Sums of squares for the gap of a 4-state chain with a matrix-product ground state

On an infinite chain with the states |0⟩, |1⟩, |2⟩, |3⟩, Ω has amplitudes ⋯A(s₁)A(s₂)⋯, where
A(0) = [[1,0], [0,−2]]
A(1) = [[1,0], [0,0]]
A(2) = [[1,−1], [1,1]]
A(3) = [[1,1], [2,2]]
In H = Σhᵢ, each h projects 2 adjacent sites on the kernel of their density matrix in Ω. Bound the bulk gap Δ.

All bounds are rounded outwards (lower ones down, upper ones up). The percentage width comes from the printed bounds, as does the percentage after “at least”, which is rounded down.

The entries of A(s₁)A(s₂) give the 2-site states that occur in Ω:
(1,1): |00⟩ + |01⟩ + |02⟩ + |03⟩ + |10⟩ + |11⟩ + |12⟩ + |13⟩ + |20⟩ + |21⟩ − |23⟩ + |30⟩ + |31⟩ + 2|32⟩ + 3|33⟩
(1,2): −|02⟩ + |03⟩ − |12⟩ + |13⟩ + 2|20⟩ − 2|22⟩ − |23⟩ − 2|30⟩ + 3|33⟩
(2,1): −2|02⟩ − 4|03⟩ + |20⟩ + |21⟩ + 2|22⟩ + 3|23⟩ + 2|30⟩ + 2|31⟩ + 4|32⟩ + 6|33⟩
(2,2): 4|00⟩ − 2|02⟩ − 4|03⟩ − 2|20⟩ + 3|23⟩ − 4|30⟩ + 6|33⟩
They span 4 of 16 dimensions. Products of length 1 span all 2×2 matrices and 2 sites have exactly 4 zero-energy states. So on any longer stretch those differ only by their end indices, and Ω is the infinite chain's only one. The range of h is the orthogonal complement, spanned by these vectors:
|01⟩ − |10⟩
|01⟩ − |11⟩
|10⟩ + |11⟩ − |12⟩ − |13⟩
|00⟩ − |01⟩ − |11⟩ − |22⟩ + |30⟩
|01⟩ − |12⟩ + |13⟩ + |22⟩ − |31⟩
|02⟩ − |03⟩ + |20⟩ + |21⟩ − |32⟩
|10⟩ − |12⟩ + |13⟩ + |22⟩ + |31⟩ − |32⟩
|10⟩ − 2|21⟩ + |31⟩
|00⟩ − |02⟩ + |12⟩ + |20⟩ − |21⟩ + |30⟩ − |32⟩
|01⟩ − |02⟩ + |11⟩ − |30⟩ + |31⟩ + |32⟩ − |33⟩
|02⟩ − |13⟩ + |20⟩ − |21⟩ + |22⟩ − |30⟩ + |31⟩
|01⟩ − |02⟩ − |03⟩ + |22⟩ − 2|23⟩ − |31⟩

The transfer map E(X) = ΣA(s)XA(s)ᵀ is [[4,0,0,2], [3,1,1,1], [3,1,1,1], [5,5,5,9]] on X₁₁,X₁₂,X₂₁,X₂₂. From x(x − 12)(x² − 3x + 6) = 0 its top eigenvalue is λ = 12, with left eigenvector L = [[2,1], [1,2]] and right R = [[10,7], [7,40]]. The next in modulus is 2.45e^(±0.29πi), so the correlation length is 0.629.

One site has density matrix [[312,6,−99,−402], [6,20,23,68], [−99,23,140,200], [−402,68,200,896]]/1368. A single mode Σₓe^(ikx)(Oₓ − ⟨O⟩)Ω is orthogonal to Ω, so Δ is at most its energy f/S, where f and S are the Fourier sums over all x of ⟨O₀†HOₓ⟩ and of the connected Cₓ = ⟨O₀†Oₓ⟩. Cₓ and S come from unrounded values. The 9 best distinct bounds from the |s⟩⟨t|, with k the best multiple of π/2 or π/3 for each O:
O | ⟨O⟩ | C₀, C₁, C₂ | f | k | S | Δ ≤
|0⟩⟨0| | 13/57 | 572/3249, 265/8664, 55/17328 | 0.210 + 0.0428 cos k | 0 | 0.242 | 1.05
|0⟩⟨2| | −11/152 | 0.0971, −0.00347, −0.00362 | 0.118 − 0.00396 cos k | π/2 | 0.104 | 1.14
|0⟩⟨3| | −67/228 | 0.569, −0.0113, 0.0102 | 0.5496 − 0.07993 cos k | 0 | 0.5672 | 0.829
|2⟩⟨0| | −11/152 | 0.223, −0.00347, −0.00362 | 0.273 − 0.00274 cos k | π/2 | 0.230 | 1.19
|2⟩⟨2| | 35/342 | 0.0919, 0.0105, 0.00244 | 0.135 + 0.00655 cos k | 0 | 0.118 | 1.20
|3⟩⟨0| | −67/228 | 0.142, −0.0113, 0.0102 | 0.1589 − 0.03254 cos k | 0 | 0.1403 | 0.901
|3⟩⟨1| | 17/342 | 0.0121, 0.00167, 0.000636 | 0.0159 + 0.00180 cos k | 0 | 0.0165 | 1.08
|3⟩⟨2| | 25/171 | 0.0810, 0.00141, −0.00784 | 0.0992 + 0.00155 cos k | π/2 | 0.0969 | 1.03
|3⟩⟨3| | 112/171 | 0.226, 0.0622, 91/29241 | 0.270 + 0.111 cos k | 0 | 0.352 | 1.09
Optimizing a plane wave of one tensor B that replaces the A's on 1, 2, 3, 4 sites (12, 48, 192, 768 parameters, 3 s) gives Δ ≤ 0.456, 0.447, 0.446, 0.446 at k = π/4.

Lower bounds. Let εₘ be the least nonzero level of m consecutive terms with open ends. Terms more than 1 apart commute, so their products are ≥ 0, and ‖h‖ ≤ 1. Squaring the block and adding its translates, as Knabe did, then gives Δ ≥ (mεₘ − 1)/(m − 1), which no length below makes positive. More flexibly, a semidefinite program makes Σᵢⱼhᵢhⱼ/(m − |i − j|) − γΣhᵢ/m + Y⊗1 − 1⊗Y ≥ 0 on the block, where Y acts on the excited states of m − 1 terms, within each class of strings that they connect. Over all translates Y cancels and only distant products are missing, so H² ≥ γH and Δ ≥ γ.
m | largest matrix | εₘ ≥ | unknowns in Y | γ | seconds
2 | 64 | 0.2601 | 78 | 0.287 | 0.04
3 | 256 | 0.2835 | 1830 | 0.433 | 4

What mattered at m = 3. Each version of that inequality is limited by a worst block state (uncertified), whose products at distance 0, 1, … add up to about the best γ, in units of its energy. With Y = 0 it has 4, 50, 46% of its energy on successive terms, whereas Y forces equal shares.
version | products by distance | γ
Y = 0 | 1.000, −1.076, 0.006 | none
no products beyond distance 1 | 1.000, −0.661 | 0.339
full | 1.000, −0.594, 0.028 | 0.433

So 0.433 ≤ Δ ≤ 0.446, a width of 2.9% of the upper bound. The level ε₃ ≤ 0.2836, with 3, 51, 46% of its energy on successive terms, lies at least 34% below Δ: the ends put it inside the bulk gap. A ring of 7 sites has gap 0.446 (uncertified).